The equation of state of the Hubbard model on the orthogonal-dimer chain

Spin-½ electrons move on an infinite one-dimensional lattice with sites A, B, C and D in each cell. Each cell's bonds, with the far end's cell offset in brackets, are of three types:
  α (sides): A–B, A–C, B–D, C–D
  β (dimers): B–C
  γ (dimers): D–A(1)
Each site has three bonds.

  H = −Σ_bonds t T_ij + Σ_sites U d_i,

with T_ij = Σ_σ (c†_iσ c_jσ + h.c.), n_i = n_i↑ + n_i↓ and d_i = n_i↑ n_i↓. Here t = 1 and U = 2. Let e(n) be the ground-state energy per site at n electrons per site. What do bounds on it prove about the chemical potential, the charge gap at n = 5/4 and phase separation?

Bounds are rounded outwards (lower ones down, upper ones up), and the lines' intercepts down; a tiny safety margin can shift even round values. Percentages come from the printed numbers.

Lower bounds come from Anderson's argument. In a symmetry-averaged state equivalent terms have equal means, so one cell of H − μ Σ n_i has the same mean as any cluster operator h with the same total coefficient for each type of term. That mean is at least the lowest level of h over all particle numbers. The equivalent sites are A ~ D and B ~ C. The coefficients are optimized on the sites B0 C0 D0 A1, and then on A0 B0 C0 D0 A1 B1 C1 D1, there with T_ij and S_i·S_j allowed on further pairs (S_i the spin at i), in 3 s a point. Sites are named by position, so B1 is site B of cell 1. Upper bounds are from matrix-product states of bond dimension up to 56. The gap between the two is given relative to the energy that the upper bound gains over uncorrelated sites, filled at random so as to minimize just the on-site terms.

At n = 5/4, with sites numbered from 1 as listed, the coefficients on four sites, at μ = 2.25, round to
  h = −4(T_13 + T_23)/2 − T_12 − T_34 + 4.14 d_3 − 0.14 d_4 + 4(d_1 + d_2)/2 − 4.87 n_3 + 0.37 n_4 − 4.5(n_1 + n_2)/2.
With 0, 1, 2, … electrons the lowest levels are about 0.00, −7.09, −12.81, −13.66, −14.011, −14.023, −13.52, −12.15, −10.00. The proved minimum gives e ≥ [−14.0230 + 2.25 × 5]/4 ≥ −0.694.

The table's other lower bounds, including all those on 8 sites, come from separate certificates that are not shown. Unless stated otherwise, what follows uses the better lower bound in each row. Each certificate holds at every density, as a line of slope μ below e(n).
n | lower bound, 4 sites | lower bound, 8 sites | upper bound | uncorrelated sites | gap | the better bound's line
1/4 | −0.751 | −0.728 | −0.703 | 0 | 3.6% | −0.126 − 2.41n
1/2 | −1.396 | −1.251 | −1.228 | 0 | 1.9% | −0.634 − 1.234n
3/4 | −1.518 | −1.313 | −1.260 | 0 | 4.2% | −1.527 + 0.285n
1 | −1.167 | −0.984 | −0.939 | 0 | 4.8% | −2.716 + 1.732n
5/4 | −0.694 | −0.527 | −0.481 | 0.500 | 4.7% | −3.379 + 2.281n
3/2 | −0.001 | 0.159 | 0.203 | 1.000 | 5.5% | −4.197 + 2.904n
7/4 | 0.940 | 0.966 | 0.995 | 1.500 | 5.7% | −5.644 + 3.777n
Exactly, e(0) = 0 and e(2) = 2.

Since e is convex, its slopes on either side of n lie between those of any chords to a lower and a higher density. The best chords give:
  n = 1/4: μ ≥ (−0.728 − 0)/0.25 ≥ −2.92 and μ ≤ (−1.228 + 0.728)/0.25 ≤ −2.00
  n = 1/2: μ ≥ (−1.251 + 0.703)/0.25 ≥ −2.20 and μ ≤ (−1.260 + 1.251)/0.25 ≤ −0.03
  n = 3/4: μ ≥ (−1.313 + 1.228)/0.25 ≥ −0.34 and μ ≤ (−0.939 + 1.313)/0.25 ≤ 1.50
  n = 1: μ ≥ (−0.984 + 1.260)/0.25 ≥ 1.10 and μ ≤ (−0.481 + 0.984)/0.25 ≤ 2.02
  n = 5/4: μ ≥ (−0.527 + 0.939)/0.25 ≥ 1.64 and μ ≤ (0.203 + 0.527)/0.25 ≤ 2.92
  n = 3/2: μ ≥ (0.159 + 0.481)/0.25 ≥ 2.56 and μ ≤ (0.995 − 0.159)/0.25 ≤ 3.35
  n = 7/4: μ ≥ (0.966 − 0.203)/0.25 ≥ 3.05 and μ ≤ (2 − 0.966)/0.25 ≤ 4.14
The charge gap at n = 5/4, the jump of the slope, is at most 2.92 − 1.64 = 1.28. Chords cannot show that it is positive.

If two densities coexist, e is linear between them. That rules out these pairs, and any that enclose them:
  0 and 1/2: mixed with weights 1/2 and 1/2, they have energy at least −0.626, but e(1/4) ≤ −0.703;
  1/4 and 3/4: mixed with weights 1/2 and 1/2, they have energy at least −1.021, but e(1/2) ≤ −1.228;
  1/2 and 1: mixed with weights 1/2 and 1/2, they have energy at least −1.118, but e(3/4) ≤ −1.260;
  3/4 and 5/4: mixed with weights 1/2 and 1/2, they have energy at least −0.920, but e(1) ≤ −0.939;
  1 and 3/2: mixed with weights 1/2 and 1/2, they have energy at least −0.413, but e(5/4) ≤ −0.481;
  5/4 and 7/4: mixed with weights 1/2 and 1/2, they have energy at least 0.219, but e(3/2) ≤ 0.203;
  3/2 and 2: mixed with weights 1/2 and 1/2, they have energy at least 1.079, but e(7/4) ≤ 0.995.

At a given μ the density minimizes e − μn. A line a + sn and a trial value Φ of e − μn then require a + (s − μ)n ≤ Φ.
  At μ = −1 the state with n = 1/2 reaches −0.728, so n ≥ (−0.728 + 0.126)/(−2.41 + 1) ≥ 0.42 and n ≤ (−0.728 + 1.527)/(0.285 + 1) ≤ 0.63.
  At μ = 0 the state with n = 3/4 reaches −1.260, so n ≥ (−1.260 + 0.634)/(−1.234) ≥ 0.50 and n ≤ (−1.260 + 2.716)/1.732 ≤ 0.85.
  At μ = 1.5 the state with n = 1 reaches −2.439, so n ≥ (−2.439 + 1.527)/(0.285 − 1.5) ≥ 0.75 and n ≤ (−2.439 + 2.716)/(1.732 − 1.5) ≤ 1.20.
  At μ = 2.5 the state with n = 5/4 reaches −3.606, so n ≥ (−3.606 + 2.716)/(1.732 − 2.5) ≥ 1.15 and n ≤ (−3.606 + 4.197)/(2.904 − 2.5) ≤ 1.47.